A local energy with a node for a cosh-type well in four-dimensional hyperbolic space

A particle in four-dimensional hyperbolic space of curvature −1 has H = −∇² + V with V = 9 cosh²r − 36 sech²r + sech⁶r (ħ²/2m = 1), where r is the distance from a fixed point. E₀ < E₁ < … are its levels among radial states. Bound the excited level E₁.

Bounds are rounded outwards (lower ones down, upper ones up). Gaps and percentages come from the rounded numbers as printed.

Here ∇²ψ = ψ″ + 3ψ′ coth r, with weight sinh³r. Put y = sech²r ∈ (0, 1], so that y′ = −2y tanh r, tanh²r = 1 − y and V = 9/y − 36y + y³.

Let ξ = P exp(−∫W dr) have one node. States that vanish at ξ's node form a subspace of codimension one, on which Barta's argument works on each side, so E₁ ≥ inf U with U = Hξ/ξ = V + div W − W² + (2WP′ − ∇²P)/P and div W = W′ + 3W coth r. W is chosen to cancel the pole, and primes mean d/dr.

Take P = y − 3/4 and W = (13/2) tanh r. Then
  2WP′ − ∇²P = 32y² − 24y = 32y(y − 3/4)
  V + div W − W² = 9/y − 91/4 + 51y/4 + y³
  U = 9/y − 91/4 + 179y/4 + y³
  y(U − 69/4) = 9 − 40y + 179y²/4 + y⁴ = (400/9)(y − 9/20)² + 11y²/36 + y⁴ ≥ 0
so E₁ ≥ 69/4 = 17.25.

Upper bound. The eigenvalues of H on any two-dimensional subspace, its Ritz values, lie above E₀ and E₁ in turn. Take φ = (sech r)^(13/2) and the orthogonal χ = (y − 5/7)φ. Matrix elements are taken as (g, Hh) = ∫(g′h′ + Vgh). Averaging over the normalized φ², ⟨yⁿ⁺¹⟩/⟨yⁿ⟩ = (n + 5)/(n + 7), so ⟨1/y⟩ = 3/2, ⟨y⟩ = 5/7, ⟨y²⟩ = 15/28, ⟨y³⟩ = 5/12, ⟨y⁴⟩ = 1/3 and ⟨y⁵⟩ = 3/11. Then
  (φ, Hφ) = ⟨9/y + 169/4 − 313y/4 + y³⟩ = 27/2 + 169/4 − 1565/28 + 5/12 = 23/84
  (φ, Hχ) = ⟨−45/(7y) − 593/28 + 778y/7 − 365y²/4 − 5y³/7 + y⁴⟩ = −135/14 − 593/28 + 3890/49 − 5475/112 − 25/84 + 1/3 = −221/784
  (χ, Hχ) = ⟨225/(49y) + 1705/196 − 21531y/196 + 5673y²/28 − 21117y³/196 − 10y⁴/7 + y⁵⟩ = 675/98 + 1705/196 − 107655/1372 + 85095/784 − 35195/784 − 10/21 + 3/11 = 25603/45276
  ‖χ‖² = ⟨25/49 − 10y/7 + y²⟩ = 25/49 − 50/49 + 15/28 = 5/196
The Ritz values solve (E − 23/84)(E − 25603/1155) = 48841/15680, so E₀ ≤ 4937/440 − √((101147/9240)² + 48841/15680) < 0.14 and E₁ ≤ 4937/440 + √((101147/9240)² + 48841/15680) < 22.31.

So 17.25 ≤ E₁ ≤ 22.31, a gap of 23% of the spacing E₁ − E₀ (21.7). Numerically (uncertified) E₁ ≈ 21.784. On the same scale the lower bound misses it by 21%, and the upper by 2.4%.